Two electrons and a fixed charge of −0.5 in a trap, lowest ³Pᵉ state: a lower bound from the local energy, built term by term

Electrons 1 and 2 move around a fixed centre of charge −0.5. Their distances from it are a and b, and from each other u, and ∇ acts on the coordinates of both. A harmonic trap of frequency 0.5 pulls both towards the centre. E is the lowest level with orbital angular momentum 1 and even parity. In atomic units
  H = −∇²/2 + V, with V = 1/(2a) + 1/(2b) + 1/u + a²/8 + b²/8.
A large variational calculation gives E ≈ 3.35544 (computed). The task is to prove a lower bound without a basis set.

The configurations are |a − b| ≤ u ≤ a + b. The cosines of the triangle's angles at 1, 2 and the centre are c₁ = (a² + u² − b²)/(2au), c₂ = (b² + u² − a²)/(2bu) and c = (a² + b² − u²)/(2ab). The Cartesian coordinates x₁, y₁, x₂, y₂ are measured from the centre. The lowest state with angular momentum 0 about the z axis is unique and has no nodes beyond those that its symmetry forces, so it is χ times a function of a, b and u that is symmetric in a and b, where χ = x₁y₂ − y₁x₂. As ∇²χ = 0, ∇²(χf) = χΔf, where Δf = ∇²f + 2∇χ·∇f/χ. Then
  |∇a|² = 1, |∇b|² = 1, |∇u|² = 2, ∇a·∇b = 0, ∇a·∇u = c₁, ∇b·∇u = c₂, Δa = 4/a, Δb = 4/b, Δu = 8/u.

The local energy of φ = χ exp(−S) is
  W = Hφ/φ = V + ΔS/2 − |∇S|²/2.
For any state ψ of this form, integration by parts gives ⟨ψ|H − W|ψ⟩ = ∫|∇ψ − ψ∇φ/φ|²/2 ≥ 0, so E ≥ inf W (Barta's inequality). Here S must be finite inside the region. It may have cusps, but no kink across a surface, which would add a delta function to W. W is concave in the coefficients of S, so optimizing them is a convex problem with one constraint for each configuration, and only a few constraints are active. Adding a multiple of f to S changes W at the rate Δf/2 − ∇S·∇f. It can raise the best bound by at most its coefficient times the sum of these rates, weighted by the active constraints' Lagrange multipliers. Limits are for ε → 0⁺. Where W diverges, the constraint is that its leading coefficient is not negative, and the rates are those of that coefficient. The rates use the printed coefficients. Multipliers and optimized values are only computed. The multipliers add up to 1, apart from those where W diverges, and negligible ones are left out. “Proved” means that W ≥ the bound, with its denominators cleared, was verified rigorously for all configurations by Bernstein subdivision. Proved bounds are rounded down, and the gaps and their percentages come from the bounds and E as printed.

Start with S = α(a + b) + βu + γ(a² + b²), for which
  W = (4α + 1)/(2a) + (4α + 1)/(2b) + (4β + 1)/u + 10γ − β² + a²/8 + b²/8 − (α + 2γa)²/2 − (α + 2γb)²/2 − βc₁(α + 2γa) − βc₂(α + 2γb).
With γ = 0.25, β = −0.11 and α = −0.1, E ≥ 3.303 is proved, which leaves a gap of 0.052 to the computed E.
At the optimum, the active constraints are:
  (1) a = 2.2, b = 2.2, u = 3.24 (95° apart as seen from the centre): multiplier 1
  (2) a = 2/ε, b = 1/ε, u = 1/ε (both far away, in line on the same side of the centre): ε²W → 5/8 − 10γ², multiplier 0.4
Constraint (1) lies on a = b, where
  W = −β²(4b² − u²)/(4b²) + (4α + 1)/b + (4β + 1)/u + 10γ + b²/4 − (α + 0.5βu/b + 2γb)².

Each new term comes from a scan of simple ones, with constants sized from the variational wave function. Every candidate in turn is added, with all the coefficients roughly optimized, and one is picked by how much of the gap it closes, with a penalty for a long Δf. The other candidates shown are sampled afterwards, favouring those that gain, but leaving out any that beat it or nearly tie. Pairs of the candidates shown are tried too, though some may be skipped. A pair is kept only if it looks clearly better than those tried that include the term picked and have no tiny coefficient. The search also tries dropping a term that it added earlier, or changing any constant in it. These tries are reported only when they are adopted.

Round 1. About 100 candidates are tried for a term δf, including these:
  f = abu/(3 + a + b + u)³.
  f = ln(100 + a² + b² + u²), Δf = 4(1000 + 9a² + 9b² + 6u²)/(100 + a² + b² + u²)².
  f = b²/(20 + a + u)² + a²/(20 + b + u)².
  f = (b − u)/(5 + a) + (a − u)/(5 + b), Δf = 4/(b(5 + a)) − 8/(u(5 + a)) − 4(b − u)/(a(5 + a)²) + 2c₁/(5 + a)² + 2(b − u)/(5 + a)³ + 4/(a(5 + b)) − 8/(u(5 + b)) − 4(a − u)/(b(5 + b)²) + 2c₂/(5 + b)² + 2(a − u)/(5 + b)³.
One more from the sample is left out, because its weighted sum of rates is unreliable.
With all the coefficients optimized again:
  f | rates at (1), (2) | weighted sum | best δ | bound
  abu/(3 + a + b + u)³ | −0.0023, 0 | −0.0023 | −11 | 3.330
  ln(100 + a² + b² + u²) | 0.024, 0 | 0.024 | 1.3 | 3.338
  b²/(20 + a + u)² + a²/(20 + b + u)² | 0.0025, 0 | 0.0025 | 4.8 | 3.318
  (b − u)/(5 + a) + (a − u)/(5 + b) | 0.025, 0 | 0.025 | 0.75 | 3.323
Keep ln(100 + a² + b² + u²), so that S = α(a + b) + βu + γ(a² + b²) + δ ln(100 + a² + b² + u²).
With δ = 1.4, γ = 0.25, β = −0.2 and α = −0.167, E ≥ 3.3373 is proved, which leaves a gap of 0.018.
At the optimum, the active constraints are:
  (1) a = 1.93, b = 1.93, u = 3.86 (in line on opposite sides of the centre): multiplier 0.8
  (2) a = 3.8, b = 3.6, u = 1.8 (28° apart as seen from the centre): multiplier 0.2
  (3) a = 2/ε, b = 1/ε, u = 1/ε (both far away, in line on the same side of the centre): ε²W → 5/8 − 10γ², multiplier 0.06
Constraint (1) lies on a = 0.5u, b = 0.5u, where
  W = (8α + 4β + 3)/u + 10γ + u²/16 + 20δ/(100 + 1.5u²) − 9δu²/(100 + 1.5u²)² − (α + β + γu + 3δu/(100 + 1.5u²))².

Round 2. About 90 candidates are tried for a term ηf, including these:
  f = (a − u)²/(20 + a + u)² + (b − u)²/(20 + b + u)².
  f = ln(20 + a² + u²) + ln(20 + b² + u²), Δf = 30/(20 + a² + u²) − 4a²/(20 + a² + u²)² − 8u²/(20 + a² + u²)² − 8auc₁/(20 + a² + u²)² + 30/(20 + b² + u²) − 4b²/(20 + b² + u²)² − 8u²/(20 + b² + u²)² − 8buc₂/(20 + b² + u²)².
  f = (b − u)²/(5 + a) + (a − u)²/(5 + b).
  f = u²/(10 + a + b)², Δf = 20/(10 + a + b)² − 8u²/(a(10 + a + b)³) − 8u²/(b(10 + a + b)³) − 8u(c₁ + c₂)/(10 + a + b)³ + 12u²/(10 + a + b)⁴.
  f = (a − u)²/(20 + a + u)³ + (b − u)²/(20 + b + u)³.
  f = (b − u)²/(5 + a)² + (a − u)²/(5 + b)².
With all the coefficients optimized again:
  f | rates at (1), (2), (3) | weighted sum | best η | bound
  (a − u)²/(20 + a + u)² + (b − u)²/(20 + b + u)² | −0.0060, −0.025, 0 | −0.0098 | −2.1 | 3.3453
  ln(20 + a² + u²) + ln(20 + b² + u²) | −0.083, −0.051, 0 | −0.077 | −0.10 | 3.3428
  (b − u)²/(5 + a) + (a − u)²/(5 + b) | −0.71, −1.8, 0 | −0.93 | −0.016 | 3.3480
  u²/(10 + a + b)² | −0.023, 0.029, 0 | −0.013 | −1.4 | 3.3484
  (a − u)²/(20 + a + u)³ + (b − u)²/(20 + b + u)³ | −0.00024, −0.00097, 0 | −0.00039 | −38 | 3.3441
  (b − u)²/(5 + a)² + (a − u)²/(5 + b)² | −0.13, −0.19, 0 | −0.14 | −0.087 | 3.3471
Keep u²/(10 + a + b)², so that S = α(a + b) + βu + γ(a² + b²) + δ ln(100 + a² + b² + u²) + ηu²/(10 + a + b)².
With η = −1.4, δ = 2.3, γ = 0.245, β = −0.202 and α = −0.186, E ≥ 3.3481 is proved, which leaves a gap of 0.0073.
At the optimum, the active constraints are:
  (1) a = 1.81, b = 1.81, u = 2.25 (77° apart as seen from the centre): multiplier 0.43
  (2) a = 4.06, b = 1.66, u = 3.78 (68° apart as seen from the centre): multiplier 0.3
  (3) a = 2.46, b = 2.38, u = 4.74 (157° apart as seen from the centre): multiplier 0.27

Round 3. About 90 candidates are tried for a term ζf, including these:
  f = (a − b)²/(10 + u)², Δf = 8(a − b)/(a(10 + u)²) − 8(a − b)/(b(10 + u)²) + 4/(10 + u)² − 16(a − b)²/(u(10 + u)³) + 8(a − b)(c₂ − c₁)/(10 + u)³ + 12(a − b)²/(10 + u)⁴.
  f = 1/(3 + a + b + u), Δf = −4/(a(3 + a + b + u)²) − 4/(b(3 + a + b + u)²) − 8/(u(3 + a + b + u)²) + 4(2 + c₁ + c₂)/(3 + a + b + u)³.
  f = ln(1 + a) + ln(1 + b), Δf = 4/(a(1 + a)) − 1/(1 + a)² + 4/(b(1 + b)) − 1/(1 + b)².
  f = ln(20 + a² + u²) + ln(20 + b² + u²).
  f = u²/(a + b), Δf = 20/(a + b) − 4u²/(a(a + b)²) − 4u²/(b(a + b)²) − 4u(c₁ + c₂)/(a + b)² + 4u²/(a + b)³.
With all the coefficients optimized again:
  f | rates at (1), (2), (3) | weighted sum | best ζ | bound
  (a − b)²/(10 + u)² | 0.013, −0.037, 0.0092 | −0.0030 | −0.15 | 3.3486
  1/(3 + a + b + u) | −0.015, 0.012, 0.013 | 0.00066 | 0.41 | 3.3486
  ln(1 + a) + ln(1 + b) | 0.17, −0.16, −0.19 | −0.026 | −0.12 | 3.3512
  ln(20 + a² + u²) + ln(20 + b² + u²) | 0.57, −0.32, −0.47 | 0.022 | 0.042 | 3.3488
  u²/(a + b) | 1.38, −0.0477, −1.83 | 0.085 | 0.015 | 3.3493
Keep ln(1 + a) + ln(1 + b), so that S = α(a + b) + βu + γ(a² + b²) + δ ln(100 + a² + b² + u²) + ηu²/(10 + a + b)² + ζ(ln(1 + a) + ln(1 + b)).
With ζ = −0.12, η = −1.1, δ = 2.1, γ = 0.2424, β = −0.2013 and α = −0.1293, E ≥ 3.351 is proved, which leaves a gap of 0.0044.
At the optimum, the active constraints are:
  (1) a = 3.18, b = 1.73, u = 3.77 (96° apart as seen from the centre): multiplier 0.5792
  (2) a = 2.88, b = 2.45, u = 2.22 (48° apart as seen from the centre): multiplier 0.17
  (3) a = 2.4, b = 2.4, u = 4.6 (147° apart as seen from the centre): multiplier 0.13
  (4) a = 1.17, b = 1.17, u = 1.96 (114° apart as seen from the centre): multiplier 0.12
  (5) a = 2.3, b = 2.3, u = 2.4 (63° apart as seen from the centre): multiplier 0.0008

Round 4. About 80 candidates are tried for a term κf, including these:
  f = (b − u)³/(2 + a)² + (a − u)³/(2 + b)².
  f = au/(20 + a + b + u) + bu/(20 + a + b + u).
  f = b²/(20 + a + u)² + a²/(20 + b + u)².
  f = ln(3 + u), Δf = 8/(u(3 + u)) − 2/(3 + u)².
  f = u²/(a + b).
  f = ab, Δf = 4a/b + 4b/a.
One more from the sample is left out, because its weighted sum of rates is unreliable.
With all the coefficients optimized again:
  f | rates at (1), (2), (3), (4), (5) | weighted sum | best κ | bound
  (b − u)³/(2 + a)² + (a − u)³/(2 + b)² | −0.13, 0.16, 0.95, −0.45, −0.066 | 0.021 | no gain (meaning under about 1% of what is left to gain)
  au/(20 + a + b + u) + bu/(20 + a + b + u) | −0.077, 0.14, −0.15, 0.39, 0.13 | 0.0066 | 0.066 | 3.3514
  b²/(20 + a + u)² + a²/(20 + b + u)² | −0.00246, −0.00558, 0.00142, 0.0142, 0.000485 | −0.00048 | −0.52 | 3.3513
  ln(3 + u) | −0.0870, 0.167, −0.151, 0.286, 0.126 | −0.0072 | −0.42 | 3.3523
  u²/(a + b) | −0.31, 1.3, −1.6, 1.0, 1.3 | −0.046 | −0.0039 | 3.3513
  ab | 0.219, −2.14, −0.760, 3.28, −0.433 | 0.057 | no gain
Keep ln(3 + u), so that S = α(a + b) + βu + γ(a² + b²) + δ ln(100 + a² + b² + u²) + ηu²/(10 + a + b)² + ζ(ln(1 + a) + ln(1 + b)) + κ ln(3 + u).
With κ = −0.4, ζ = −0.137, η = −0.8, δ = 1.16, γ = 0.2485, β = −0.0956 and α = −0.113, E ≥ 3.3522 is proved, which leaves a gap of 0.0032.
At the optimum, the active constraints are:
  (1) a = 3.28, b = 2.08, u = 4.45 (110° apart as seen from the centre): multiplier 0.51
  (2) a = 1.73, b = 1.73, u = 2.41 (88° apart as seen from the centre): multiplier 0.44
  (3) a = 4, b = 4, u = 1.8 (26° apart as seen from the centre): multiplier 0.05
  (4) a = ε + ε², b = ε², u = ε (both at the centre, in line on the same side of the centre): ε²W → 2α + 2ζ + 1/2, multiplier 0.021

Round 5. About 70 candidates are tried for a term νf, including these:
  f = (a − b)²/(2 + a + b), Δf = 8(a − b)/(a(2 + a + b)) − 8(a − b)/(b(2 + a + b)) + 4/(2 + a + b) − 4(a − b)²/(a(2 + a + b)²) − 4(a − b)²/(b(2 + a + b)²) + 4(a − b)²/(2 + a + b)³.
  f = (a − b)²/(3 + u)², Δf = 8(a − b)/(a(3 + u)²) − 8(a − b)/(b(3 + u)²) + 4/(3 + u)² − 16(a − b)²/(u(3 + u)³) + 8(a − b)(c₂ − c₁)/(3 + u)³ + 12(a − b)²/(3 + u)⁴.
  f = u²/(2 + a + b)², Δf = 20/(2 + a + b)² − 8u²/(a(2 + a + b)³) − 8u²/(b(2 + a + b)³) − 8u(c₁ + c₂)/(2 + a + b)³ + 12u²/(2 + a + b)⁴.
  f = ln(3 + a − b + u) + ln(3 − a + b + u), Δf = 4/(a(3 + a − b + u)) − 4/(b(3 + a − b + u)) + 8/(u(3 + a − b + u)) − 2(2 + c₁ − c₂)/(3 + a − b + u)² − 4/(a(3 − a + b + u)) + 4/(b(3 − a + b + u)) + 8/(u(3 − a + b + u)) − 2(2 − c₁ + c₂)/(3 − a + b + u)².
  f = ab.
  f = 1/(2 + a + u) + 1/(2 + b + u), Δf = −4/(a(2 + a + u)²) − 8/(u(2 + a + u)²) + 2(3 + 2c₁)/(2 + a + u)³ − 4/(b(2 + b + u)²) − 8/(u(2 + b + u)²) + 2(3 + 2c₂)/(2 + b + u)³.
With all the coefficients optimized again:
  f | rates at (1), (2), (3), (4) | weighted sum | best ν | bound
  (a − b)²/(2 + a + b) | −0.016, 0.37, 0.2, 0 | 0.16 | 0.00053 | 3.3524
  (a − b)²/(3 + u)² | 0.0018, 0.068, 0.087, 0 | 0.035 | 0.052 | 3.3531
  u²/(2 + a + b)² | −0.079, 0.098, 0.097, 0 | 0.0077 | 0.012 | 3.3524
  ln(3 + a − b + u) + ln(3 − a + b + u) | −0.30, 0.20, 0.52, 0 | −0.039 | −0.014 | 3.3526
  ab | −1.4, 1.8, −11, 0 | −0.47 | no gain
  1/(2 + a + u) + 1/(2 + b + u) | 0.043, −0.038, 0.0050, −0.5 | −0.0050 | no gain
Keep (a − b)²/(3 + u)², so that S = α(a + b) + βu + γ(a² + b²) + δ ln(100 + a² + b² + u²) + ηu²/(10 + a + b)² + ζ(ln(1 + a) + ln(1 + b)) + κ ln(3 + u) + ν(a − b)²/(3 + u)².
With ν = 0.05, κ = −0.6, ζ = −0.142, η = −0.7, δ = 0.75, γ = 0.2499, β = −0.0448 and α = −0.1024, E ≥ 3.3529 is proved, which leaves a gap of 0.0025.

So far, S = −0.1024(a + b) − 0.0448u + 0.2499(a² + b²) + 0.75 ln(100 + a² + b² + u²) − 0.7u²/(10 + a + b)² − 0.142(ln(1 + a) + ln(1 + b)) − 0.6 ln(3 + u) + 0.05(a − b)²/(3 + u)²
gives E ≥ 3.3529. The gap is 4.8% of the first one. Optimized, all the terms give 3.3531, and leaving out one that was added earlier would give:
  without ln(100 + a² + b² + u²): 3.3470
  without u²/(10 + a + b)²: 3.3475
  without ln(1 + a) + ln(1 + b): 3.3485
  without ln(3 + u): 3.3512

The search went further. Those steps are left out, as each gained little or was not proved, but they did lead to a better bound. The best one proved is E ≥ 3.3532, which leaves a gap of 0.0022, and comes from
  S = −0.1078(a + b) − 0.0469u + 0.2487(a² + b²) + 0.95 ln(100 + a² + b² + u²) − 1.17u²/(10 + a + b)² − 0.134(ln(1 + a) + ln(1 + b)) − 0.6 ln(3 + u) + 0.05(a − b)²/(3 + u)² + 0.04u²/(2 + a + b)².